Two-electron density-matrix bounds for quartet AlC at 3.9 Å, (7e, 8o)

The bond is stretched from 1.97 to 3.9 Å. H is the Coulomb Hamiltonian of 7 electrons in the 8 natural orbitals of a ⁴A₂ CASSCF/cc-pVDZ solution, with 6 inner orbitals (4 a₁, 1 b₁, 1 b₂) kept full. This finite model is defined by its integrals in double precision, and its lower bounds say nothing about the continuum.

Orbitals (C2v labels):
1 (a₁): C 2sσ
2 (a₁): Al 3sσ
3 (b₁), 4 (b₂): C 2pπ
5 (a₁): Al 3pσ
6 (b₁), 7 (b₂): Al 3pπ
8 (a₁): C 2pσ

The determinant Φ with occupations |22111000⟩ and unpaired spins up lies at −279.5561 hartree. E is H's lowest quartet eigenvalue, in millihartree (mEh) from there, and −E will be called the correlation energy. How closely does each positivity condition bound E, and what does it forbid?

Energy bounds are rounded outwards (lower ones down, upper ones up). The gaps and percentages that follow come from the printed numbers, and are rounded down where marked ≥.

⟨H⟩ is linear in the one- and two-electron density matrices (the moments), so its minimum under conditions that every state obeys is a lower bound, here certified in interval arithmetic. The minimizing moments are called the optimum. With annihilators a, occupations n = a†a and their total N, ⟨B†B⟩ ≥ 0 for any linear combination B of monomials aa (D), a†a† (Q) or a†a (G). For aaa (T1) or a†aa (T2), the three-electron terms cancel in ⟨B†B + BB†⟩ ≥ 0. With S_z = S = 3/2, the sum rules are ⟨X(N↑ − 5)⟩ = ⟨X(N↓ − 2)⟩ = ⟨XS₊⟩ = 0 for X = 1 or a†a. They fix 10 ↑↑, 10 ↑↓ and 1 ↓↓ electron pairs, and 3, 18 and 15 hole pairs. The 876 distinct moments fill blocks of these sizes.
operators | A₁ | A₂ | B₁ | B₂
D, Q, ΔS_z = 0 | 24 | 8 | 16 | 16
D, Q, ΔS_z = ±1 | 8 | 4 | 8 | 8
G, ΔS_z = 0 | 48 | 16 | 32 | 32
G, ΔS_z = ±1 | 24 | 8 | 16 | 16
T1, ΔS_z = ±1/2 | 64 | 48 | 56 | 56
T1, ΔS_z = ±3/2 | 12 | 16 | 14 | 14
T2, ΔS_z = ±1/2 | 224 | 144 | 184 | 184
T2, ΔS_z = ±3/2 | 64 | 48 | 56 | 56

H couples Φ by V = 80 mEh to a function with occupations |20111200⟩ that lies Δ = 499 above it, so those two alone reach about Δ/2 − √(V² + Δ²/4) = −13. Full CI (352 ⁴A₂ functions) gives a state Ψ with the leading weights |22111000⟩ 0.928, |20111200⟩ 0.021, |20111020⟩ 0.021, |02111002⟩ 0.018, |12111001⟩ 0.0032, |21110200⟩ 0.0017 and occupations 1.956, 1.910, 0.999, 0.999, 0.995, 0.047, 0.047, 0.046. Ψ proves E ≤ −43.8931 and is numerically exact, so a lower bound's gap to that is its own slack. Among cheaper upper bounds, CISD (83 functions) gives −42.46, CISDT (220 functions) gives −42.63 and CISDTQ (330 functions) gives −43.8913, with excitations counted by orbital occupations.

In the ladder, Pauli caps each spin orbital at one electron. An eigenvalue is the least value of a condition's mean square over B with coefficients of norm 1, and the last column has those below −10⁻⁵ of the next two conditions, at each optimum.
conditions | E ≥ | gap | gap over −E | seconds | eigenvalues
D | −3207 | 3163.1069 | 7206% | 0.3 | Q −2.5, G −10
D+Pauli | −2425 | 2381.1069 | 5425% | 0.3 | Q −1.0, G −4.5
DQ | −1100 | 1056.1069 | 2406% | 0.3 | G −1.4, T1 −0.41
DG | −54.86 | 10.9669 | 25% | 0.5 | Q −0.019, T1 −0.025
DQG | −46.38 | 2.4869 | 5.7% | 0.6 | T1 −0.012, T2 −0.021
DQG+T1 | −44.433 | 0.5399 | 1.2% | 1.1 | T2 −0.0041
DQG+T2 | −43.9355 | 0.0424 | 0.097% | 7.4 | T1 −0.00011
DQG+T1+T2 | −43.9246 | 0.0315 | 0.072% | 9.4 | –

D alone lets orbital 1 [C 2sσ] hold 3.44 electrons, and Pauli closes 25% of the D gap.

The D+Pauli optimum violates Q, for example on orbital 1 [C 2sσ]. For B = a†₁↑a†₁↓, B†B = (1−n₁↑)(1−n₁↓) = 1 − n₁↑ − n₁↓ + n₁↑n₁↓ has the mean 0.020 in Ψ, but −0.952 in that optimum. In all, Q closes 56% of the D+Pauli gap. Imposing this inequality alone gives E ≥ −2175, or 19% of the gain from Q.

The DQ optimum violates G, for example on orbitals 1 [C 2sσ] and 2 [Al 3sσ]. For B = a†₂↑a₁↓, B†B = n₁↓(1−n₂↑) = n₁↓ − n₁↓n₂↑ has the mean 0.042 in Ψ, but −0.881 in that optimum. In all, G closes 99.8% of the DQ gap. Imposing this inequality alone gives E ≥ −1094, or 0.6% of the gain from G. All of G on these 2 orbitals gives E ≥ −1086, or 1.3% of that gain.

The DG optimum violates Q, for example on orbitals 3, 4 [C 2pπ]. For B = a†₃↑a†₄↑, B†B = (1−n₃↑)(1−n₄↑) = 1 − n₃↑ − n₄↑ + n₃↑n₄↑ has the rounded mean 0.000 in Ψ, but −0.008 in that optimum. In all, Q closes 77% of the DG gap. Imposing this inequality alone gives E ≥ −54.84, or 0.2% of the gain from Q. All of Q on these 2 orbitals gives E ≥ −54.84, or 0.2% of that gain.

The DQG optimum violates T1, for example on orbitals 1 [C 2sσ], 5 [Al 3pσ] and 8 [C 2pσ]. Take B₁ = a₈↓a₅↑a₁↑ and B₂ = a₈↓a₈↑a₁↑ (braces are anticommutators).
rounded mean of | Ψ | DQG
{B₁†, B₁} = n₁↑n₅↑n₈↓ + (1−n₁↑)(1−n₅↑)(1−n₈↓) = 1 − n₁↑ − n₅↑ − n₈↓ + n₁↑n₅↑ + n₁↑n₈↓ + n₅↑n₈↓ | 0.0004 | 0.0014
{B₂†, B₂} = n₁↑n₈↑n₈↓ + (1−n₁↑)(1−n₈↑)(1−n₈↓) | 0.0005 | −0.0006
{B₁†, B₂} = [n₁↑n₈↓ − (1−n₁↑)(1−n₈↓)]a†₅↑a₈↑ = −(1 − n₁↑ − n₈↓)a†₅↑a₈↑ | −0.0001 | 0.0024
The last column's −0.0006 for B₂ is already impossible, and the cross term makes it worse. For B = B₁ − B₂, ⟨B†B + BB†⟩ = 0.0014 − 0.0006 − 2×0.0024 = −0.0040, against 0.0011 in Ψ. In all, T1 closes 78% of the DQG gap. Imposing this 2×2 block alone gives E ≥ −46.31, or 3.6% of the gain from T1. All of T1 on these 3 orbitals gives E ≥ −46.27, or 5.6% of that gain.

The DQG optimum violates T2, for example on orbitals 2 [Al 3sσ] and 5 [Al 3pσ]. For B = a†₂↓a₅↓a₂↑, {B†, B} = n₂↑(1−n₂↓)n₅↓ + (1−n₂↑)n₂↓(1−n₅↓) = n₂↓ − n₂↑n₂↓ + n₂↑n₅↓ − n₂↓n₅↓ has the mean 0.001 in Ψ, but −0.003 in that optimum. In all, T2 closes 98% of the DQG gap. Imposing this inequality alone gives E ≥ −46.35, or 1.2% of the gain from T2. All of T2 on these 2 orbitals gives E ≥ −46.32, or 2.5% of that gain.

T2 closes 94% of the DQG+T1 gap. Its eigenvalue −0.0041 at that optimum belongs to B = 0.61 n₂↑a₂↓ − 0.33 n₆↑a₂↓ − 0.33 n₇↑a₂↓ − 0.22 n₆↓a₂↓ − 0.22 n₇↓a₂↓ + …

The optima's moments, here and above, are uncertified. In this selection, n with no arrow counts both spins, and S is an orbital's spin.
rounded mean of | Ψ | DQG+T1+T2 | DQG+T1 | DQG | DQ
n₁ | 1.956 | 1.956 | 1.953 | 1.941 | 1.191
n₂ | 1.910 | 1.910 | 1.908 | 1.888 | 1.004
n₃, n₄ | 0.999 | 0.999 | 0.997 | 0.988 | 0.786
n₅ | 0.995 | 0.995 | 0.989 | 0.959 | 0.802
n₆, n₇ | 0.047 | 0.048 | 0.051 | 0.071 | 0.821
n₈ | 0.046 | 0.047 | 0.055 | 0.096 | 0.787
a†₆↑a†₆↓a₂↓a₂↑ | −0.142 | −0.142 | −0.142 | −0.148 | −0.006
a†₈↑a†₈↓a₁↓a₁↑ | −0.134 | −0.134 | −0.133 | −0.128 | 0.006
a†₇↑a†₇↓a₆↓a₆↑ | 0.023 | 0.023 | 0.023 | 0.025 | 0.003
S₃·S₄ | 0.249 | 0.249 | 0.248 | 0.244 | 0.034
S₃·S₅ | 0.245 | 0.245 | 0.242 | 0.222 | 0.065

So −43.9246 ≤ E ≤ −43.8931. CISD provably holds at least 42.46/46.38 ≥ 91.5% of the correlation energy by DQG, and 42.46/43.9246 ≥ 96.6% by DQG+T1+T2.